The transverse-field Ising model on an 11-site fragment of the body-centred cubic lattice, at Γ = 2

With Pauli matrices on 11 sites, H = C − Γ Σ Xᵢ and C = Σ J ZᵢZⱼ over 18 bonds:
J = 2 on 1–3, 2–3
J = 1 on 1–4, 3–7, 3–8, 4–7, 4–8, 5–9, 5–10, 6–10, 6–11, 7–9, 8–11
J = −1 on 2–4, 3–5, 3–6, 7–10, 8–10
Bound the lowest energy E₀.

Bounds are rounded outwards (lower ones down, upper ones up), and the values g(b) are rounded down before they are summed. Errors come from the printed bounds.

C is least, −14, in 8 configurations, such as {1,2,7,8,10} down, which frustrates 2–4, 5–9, 6–11. So −14 − 11×2 = −36 ≤ E₀ ≤ −22, the energy with every X = 1. Give each site half of its bonds' energy, of size at most ½Σ|J|. Xᵢ anticommutes with that, so E₀ ≥ −2×√(2² + 1²) − 4×√(2² + 1.5²) − 4×√(2² + 2²) − √(2² + 4²) ≥ −30.258.

No off-diagonal element is positive, so E₀ ≥ min Hψ/ψ over configurations, for any ψ > 0 (Barta). Take ψ = r^(C/2) with r = 0.814. If flipping site i raises C by 2bᵢ, then Hψ/ψ = Σ g(bᵢ) with g(b) = −b/2 − 2×0.814ᵇ, which is at least −4.386 at b = 8, −3.582 at 6, −2.879 at 4, −2.579 at 3, −2.326 at 2, −2.128 at 1, −2 at 0, −1.958 at −1, −2.019 at −2, −2.209 at −3, −2.556 at −4, −3.876 at −6, −6.377 at −8. The worst configuration at each value of C:
C | configurations | down spins of the worst | Hψ/ψ
−14 | 8 | {1,2,7,8,10} | g(8) + 3g(4) + g(3) + g(2) + 3g(1) + 2g(0) ≥ −28.312
−12 | 16 | {1,7,8,10} | 5g(4) + g(3) + 2g(1) + 2g(0) + g(−1) ≥ −27.188
−10 | 40 | {3,5,6} | g(8) + g(4) + 3g(3) + g(1) + 4g(0) + g(−2) ≥ −27.149
−8 | 88 | {3,4,5,9} | g(6) + g(4) + g(3) + 3g(2) + 2g(1) + g(0) + g(−2) + g(−3) ≥ −26.502
−6 | 152 | {1,2,7,8} | g(8) + g(3) + 3g(2) + g(1) + 2g(0) + 2g(−1) + g(−4) ≥ −26.543
−4 | 272 | {2,3,5,6} | 2g(4) + 2g(3) + g(1) + 4g(0) + g(−3) + g(−4) ≥ −25.809
−2 | 312 | {3,5,6,10} | g(8) + g(3) + 3g(1) + 2g(0) + 3g(−2) + g(−4) ≥ −25.962
0 | 272 | {1,2,3,5,7,8,10} | 5g(2) + g(1) + g(0) + 2g(−1) + g(−3) + g(−6) ≥ −25.759
2 | 312 | {1,2,3,7,8,10} | g(4) + 3g(2) + 2g(0) + 3g(−1) + g(−3) + g(−8) ≥ −28.317
4 | 272 | {1,2,3,5,7,8} | g(3) + 2g(2) + 3g(0) + g(−1) + g(−2) + 2g(−3) + g(−6) ≥ −25.502
6 | 152 | {5,6} | g(4) + 2g(1) + 2g(0) + g(−1) + 3g(−2) + g(−3) + g(−8) ≥ −27.736
8 | 88 | {1,2,3,4,6,7,8,9} | g(3) + g(2) + g(0) + 2g(−1) + 3g(−2) + g(−3) + g(−4) + g(−6) ≥ −25.519
10 | 40 | {1,2,3,7,8} | g(2) + 4g(0) + g(−1) + 3g(−3) + g(−4) + g(−8) ≥ −27.844
12 | 16 | {5,10} | g(1) + g(0) + 2g(−1) + 3g(−2) + g(−3) + 2g(−4) + g(−6) ≥ −25.298
14 | 8 | {5,6,10} | 2g(0) + 3g(−1) + g(−2) + g(−3) + 3g(−4) + g(−8) ≥ −28.147
So Barta's bound is E₀ ≥ −28.317.

The eigenvector certifies −25.36372 ≤ E₀ ≤ −25.36371. It has mean X ≈ 0.81, and weight ≈ 0.16 on the 8 minima of C. Optimized Barta and Rayleigh bounds, with sizes counted after symmetry, and errors from that upper end relative to the 3.36371 that it gains below −22:
  log ψ ∝ C (1 parameter): −28.308 (88%) and −25.103 (7.8%)
  a weight per bond (11 parameters): −27.699 (69%) and −25.202 (4.8%)
  + ZᵢZⱼ at distance 2 (26 parameters, 0.1 s): −26.088 (22%) and −25.336 (0.82%)
  + all ZᵢZⱼ (34 parameters, 0.1 s): −25.894 (16%) and −25.344 (0.59%)
  + any function of each bᵢ (46 parameters, 0.4 s): −25.573 (6.2%) and −25.3581 (0.17%)
Minimizing ⟨H⟩ subject only to ⟨O†O⟩ ≥ 0 needs no enumeration. It gives −25.819 (14%; 110 moments) with O spanned by 1 and single Paulis, −25.819 (14%; 244 moments) with bond ZZ too and −25.396 (0.96%; 1492 moments, 2 s) with all bond strings.

The two simple lower bounds at other fields, each retuned, with wC shared out among the sites and the rest bounded by C's minimum:
Γ | w | anticommutation ≥ | r | Barta ≥ | E₀ ≤
0.25 | 0.15 | −16.05 | 0.605 | −15.21 | −14.63
1 | 0.5 | −22.13 | 0.736 | −20.12 | −17.95
3 | 1 | −39.17 | 0.8601 | −37.70 | −35.09
10 | 1 | −112.11 | 0.9518 | −111.60 | −110.60